A particle in a wavy disc with the harmonics 1 and 4

A hard wall follows (1.25ρ cos t, ρ sin t), with ρ = 1 + 0.3 cos t − 0.1 cos 4t. Bound the lowest eigenvalue λ of the continuum −∇² inside.

Bounds, including those on the sums u and v, are rounded outwards (lower ones down, upper ones up). Percentages come from the printed bounds.

The area is 1.3125π, so Faber–Krahn gives λ ≥ 4.406. In polar coordinates, these two sums solve −∇²ψ = k²ψ exactly, for k = 2.12 and 2.19:

u = J₀(2.12r) + 0.69 J₁(2.12r) cos θ + 0.54 J₂(2.12r) cos 2θ + 0.47 J₃(2.12r) cos 3θ − 2.9 J₄(2.12r) cos 4θ + 6.1 J₅(2.12r) cos 5θ − 9.3 J₆(2.12r) cos 6θ
v = J₀(2.19r) + 0.85 J₁(2.19r) cos θ + 0.51 J₂(2.19r) cos 2θ + 0.45 J₃(2.19r) cos 3θ − 2.5 J₄(2.19r) cos 4θ + 4.7 J₅(2.19r) cos 5θ − 7 J₆(2.19r) cos 6θ

Along the part of the wall that symmetry doesn't repeat, with each term rounded to three decimals and left out if that gives zero:

t | r, θ | u on the wall | v on the wall
0° | 1.500, 0.0° | −0.315 + 0.186 + 0.262 + 0.160 − 0.455 + 0.334 − 0.144 = 0.028 | −0.341 + 0.193 + 0.244 + 0.160 − 0.430 + 0.294 − 0.129 = −0.009
15° | 1.531, 12.1° | −0.332 + 0.164 + 0.237 + 0.133 − 0.320 + 0.179 − 0.048 = 0.013 | −0.355 + 0.165 + 0.221 + 0.133 − 0.302 + 0.157 − 0.043 = −0.024
30° | 1.562, 24.8° | −0.347 + 0.135 + 0.167 + 0.046 + 0.081 − 0.220 + 0.152 = 0.014 | −0.368 + 0.132 + 0.155 + 0.046 + 0.077 − 0.193 + 0.135 = −0.016
45° | 1.485, 38.7° | −0.306 + 0.152 + 0.058 − 0.069 + 0.399 − 0.312 + 0.084 = 0.006 | −0.333 + 0.159 + 0.054 − 0.069 + 0.378 − 0.275 + 0.075 = −0.011
60° | 1.282, 54.2° | −0.150 + 0.176 − 0.080 − 0.115 + 0.225 + 0.003 − 0.051 = 0.008 | −0.188 + 0.203 − 0.077 − 0.118 + 0.215 + 0.002 − 0.046 = −0.009
75° | 1.047, 71.5° | 0.100 + 0.121 − 0.172 − 0.064 − 0.039 + 0.069 − 0.007 = 0.008 | 0.060 + 0.146 − 0.168 − 0.066 − 0.038 + 0.062 − 0.007 = −0.011
90° | 0.900, 90.0° | 0.277 − 0.179 − 0.083 + 0.009 = 0.024 | 0.241 − 0.177 − 0.081 + 0.008 = −0.009
105° | 0.889, 108.5° | 0.291 − 0.127 − 0.141 + 0.043 − 0.022 − 0.032 − 0.003 = 0.009 | 0.255 − 0.156 − 0.139 + 0.045 − 0.021 − 0.029 − 0.003 = −0.048
120° | 0.961, 125.8° | 0.202 − 0.232 − 0.061 + 0.061 + 0.084 − 0.001 − 0.010 = 0.043 | 0.164 − 0.282 − 0.060 + 0.063 + 0.082 − 0.001 − 0.009 = −0.043
135° | 1.005, 141.3° | 0.149 − 0.304 + 0.045 + 0.031 + 0.112 + 0.056 + 0.010 = 0.099 | 0.110 − 0.369 + 0.044 + 0.032 + 0.108 + 0.050 + 0.009 = −0.016
150° | 0.942, 155.2° | 0.225 − 0.361 + 0.123 − 0.016 + 0.016 + 0.024 + 0.009 = 0.020 | 0.187 − 0.441 + 0.121 − 0.017 + 0.015 + 0.021 + 0.009 = −0.105
165° | 0.815, 167.9° | 0.382 − 0.391 + 0.142 − 0.034 − 0.038 − 0.011 − 0.001 = 0.049 | 0.348 − 0.483 + 0.141 − 0.035 − 0.037 − 0.010 − 0.001 = −0.077
180° | 0.750, 180.0° | 0.461 − 0.393 + 0.137 − 0.034 − 0.042 − 0.015 − 0.003 = 0.111 | 0.431 − 0.488 + 0.136 − 0.035 − 0.041 − 0.013 − 0.003 = −0.013

A fine grid with a bound on the second derivative proves u ≥ 0.0034 and v ≤ −0.0066 on the whole wall. As v(0) = 1, a nodal domain of v lies inside, so λ ≤ 2.19² = 4.7961. If u were negative somewhere inside, that nodal domain would have the level 2.12², and so by Faber–Krahn an area of at least 1.286π. For r ≤ 0.2, |Jₘ(x)| ≤ (x/2)ᵐ/m! gives u ≥ J₀(0.424) − 0.160 > 0. The remaining area 1.2725π is too small. So u is positive, and by Barta λ ≥ 2.12² = 4.4944. Linear programs for the coefficients, which must leave a margin for the gaps in the grid, give:

highest order | lower | upper | gap/upper | time
0 | 2.36 | none found | – | 0.1 s
1 | 3.43 | 7.15 | 52% | 0.3 s
2 | 3.87 | 5.33 | 27% | 0.4 s
4 | 4.32 | 4.93 | 12% | 0.3 s
7 | 4.54 | 4.74 | 4.2% | 0.7 s
11 | 4.594 | 4.689 | 2.0% | 1.0 s
17 | 4.602 | 4.681 | 1.7% | 1.5 s

The best lower bound, 4.602, beats Faber–Krahn by 4.4%.